The best order of 9 unequal ions in a linear harmonic trap

9 classical particles move on the x axis: 4 of kind A (charge q = 1, trap energy 2x²), 2 of kind B (charge q = 4, trap energy 0.5x²) and 3 of kind C (charge q = 4, trap energy 1.5x²). A pair at distance r adds qq′/r. Find the order in the ground state, and enclose its energy E₀.

Bounds, including the cost of other orders, are rounded outwards (lower ones down, upper ones up), and the closest rival's energy down and its slack up. Percentages come from the printed bounds.

Clusters first. Write each trap energy as kx²/2. The k total 27, so Lagrange's identity bounds the trap energy below by Σ_pairs kk′r²/54, and each pair can be minimized alone.
pair | number | energy | best r | minimum
AA | 6 | (8/27)r² + 1/r | 1.191 | 1.2599
AB | 8 | (2/27)r² + 4/r | 3 | 2.0000
AC | 12 | (2/9)r² + 4/r | 2.08 | 2.8845
BB | 1 | (1/54)r² + 16/r | 7.56 | 3.1748
BC | 6 | (1/18)r² + 16/r | 5.241 | 4.5789
CC | 3 | (1/6)r² + 16/r | 3.634 | 6.6039
So E₀ ≥ 108.63. The sum of a triple's three such pair energies has the minimum (certified as below) AAA 4.217 (×4), AAB 5.400 (×12), AAC 7.384 (×18), BAB 7.268 (×4), BAC 9.466 (×24), CAC 12.429 (×12), BCB 12.599 (×3), BCC 16.695 (×6), CCC 22.104 (×1). Each pair lies in 7 triples, and dividing the total by 7 gives E₀ ≥ 111.43. The 126 clusters of 4, divided by 21, give 116.02. The 126 clusters of 5, divided by 35, give 120.53.

In a fixed order each pair energy is convex in x′ − x, so it lies above its tangent at trial positions, a constant force qq′/r². The particles then decouple. With G the net force on one from the others, minimizing kx²/2 − Gx gives E ≥ E_trial − Σ (kx − G)²/(2k) for that whole order. Take BCAAAACCB at −4.57, −2.12, −1.01, −0.55, −0.12, 0.32, 1.17, 2.61, 4.99. For each later particle, a row gives the distance, the pair energy and the force on that particle.
B₁ | 2.45, 6.5306, 2.6656 | 3.56, 1.1236, 0.3156 | 4.02, 0.995, 0.2475 | 4.45, 0.8989, 0.202 | 4.89, 0.818, 0.1673 | 5.74, 2.7875, 0.4856 | 7.18, 2.2284, 0.3104 | 9.56, 1.6736, 0.1751
C₂ | 1.11, 3.6036, 3.2465 | 1.57, 2.5478, 1.6228 | 2, 2, 1 | 2.44, 1.6393, 0.6719 | 3.29, 4.8632, 1.4782 | 4.73, 3.3827, 0.7152 | 7.11, 2.2504, 0.3165
A₃ | 0.46, 2.1739, 4.7259 | 0.89, 1.1236, 1.2625 | 1.33, 0.7519, 0.5653 | 2.18, 1.8349, 0.8417 | 3.62, 1.105, 0.3052 | 6, 0.6667, 0.1111
A₄ | 0.43, 2.3256, 5.4083 | 0.87, 1.1494, 1.3212 | 1.72, 2.3256, 1.3521 | 3.16, 1.2658, 0.4006 | 5.54, 0.722, 0.1303
A₅ | 0.44, 2.2727, 5.1653 | 1.29, 3.1008, 2.4037 | 2.73, 1.4652, 0.5367 | 5.11, 0.7828, 0.1532
A₆ | 0.85, 4.7059, 5.5363 | 2.29, 1.7467, 0.7628 | 4.67, 0.8565, 0.1834
C₇ | 1.44, 11.1111, 7.716 | 3.82, 4.1885, 1.0965
C₈ | 2.38, 6.7227, 2.8247
particle | G | kx | slack
B₁ | −4.5691 | −4.57 | 4.1×10⁻⁷
C₂ | −6.3855 | −6.36 | 0.00011
A₃ | −4.2496 | −4.04 | 0.0055
A₄ | −2.0163 | −2.2 | 0.0042
A₅ | −0.3861 | −0.48 | 0.0011
A₆ | 1.4085 | 1.28 | 0.0021
C₇ | 3.2851 | 3.51 | 0.0084
C₈ | 7.9222 | 7.83 | 0.0014
B₉ | 4.9908 | 4.99 | 3.2×10⁻⁷
The rows' pair energies sum to 17.0556 + 20.287 + 7.656 + 7.7884 + 7.6215 + 7.3091 + 15.2996 + 6.7227, and the trap adds 44.7844. The minimum for BCAAAACCB is therefore in [134.501, 134.525].

trial for BCAAAACCB | lower | upper | gap/E₀
equal spacing 1.2 from −4.7, matched to the equilibrium | −44 | 177 | 164%
equilibrium rounded to 0.1 | 133.0 | 134.7 | 1.3%
equilibrium rounded to 0.01 | 134.501 | 134.525 | 0.018%
equilibrium rounded to 0.001 | 134.52217 | 134.52240 | 0.00017%
Measured from the final upper bound, the cluster bounds leave 19%, 17%, 14% and 10%.

The closest rival, BCAAACACB, taken at −4.65, −2.21, −1.1, −0.63, −0.19, 0.55, 1.29, 2.43, 4.84, has the unbalanced forces −0.005, −0.004, 0.151, 0.027, −0.188, −0.012, 0.092, −0.047, 0.006, so it can't go below its energy less its slack, 137.241 − 0.009 = 137.232. Certifying all 636 orders (up to reflection) at their equilibria, in interval arithmetic, took 1.4 s. The table has the lowest 14 and the highest two.
rank | order | spacings | E, at least
1 | BCAAAACCB | 2.45, 1.11, 0.47, 0.43, 0.44, 0.84, 1.45, 2.38 | 134.52238
2 | BCAAACACB | 2.44, 1.11, 0.47, 0.44, 0.74, 0.74, 1.14, 2.41 | 137.24
3 | BCAACAACB | 2.43, 1.12, 0.47, 0.71, 0.71, 0.47, 1.12, 2.43 | 138.08
4 | BBCAAAACC | 2.12, 1.85, 0.96, 0.45, 0.43, 0.45, 0.93, 1.57 | 139.45
5 | BACAAACCB | 2.25, 0.73, 0.84, 0.44, 0.44, 0.85, 1.44, 2.37 | 141.18
6 | BBCAAACAC | 2.11, 1.85, 0.96, 0.45, 0.44, 0.78, 0.73, 1.29 | 143.84
7 | BBACAAACC | 2.16, 1.57, 0.74, 0.79, 0.44, 0.45, 0.93, 1.56 | 144.00
8 | BACAACACB | 2.25, 0.72, 0.84, 0.45, 0.75, 0.73, 1.13, 2.41 | 144.26
9 | BAACAACCB | 2.26, 0.48, 0.68, 0.75, 0.45, 0.86, 1.43, 2.37 | 144.87
10 | BACCAAACB | 2.24, 0.69, 1.19, 0.73, 0.43, 0.46, 1.11, 2.44 | 145.26
11 | BBCCAAAAC | 2.07, 1.82, 1.33, 0.76, 0.42, 0.43, 0.47, 1.29 | 145.41
12 | BCCAAAABC | 2.38, 1.44, 0.85, 0.44, 0.43, 0.46, 1.08, 1.47 | 145.51
13 | BACACAACB | 2.25, 0.71, 0.86, 0.74, 0.70, 0.47, 1.12, 2.43 | 145.51
14 | BBAAAACCC | 2.22, 1.52, 0.48, 0.43, 0.43, 0.76, 1.29, 1.51 | 145.58
635 | AACBCBCAA | 0.42, 0.55, 0.98, 1.05, 1.05, 0.98, 0.55, 0.42 | 227.80
636 | AACBBCCAA | 0.41, 0.54, 0.97, 1.03, 1.03, 1.00, 0.56, 0.42 | 228.78
The first equilibrium's energy is at most 134.52239. So 134.52238 ≤ E₀ ≤ 134.52239, and the ground state is BCAAAACCB. Any inequivalent order costs at least 2.7 more, about 2.0% of E₀.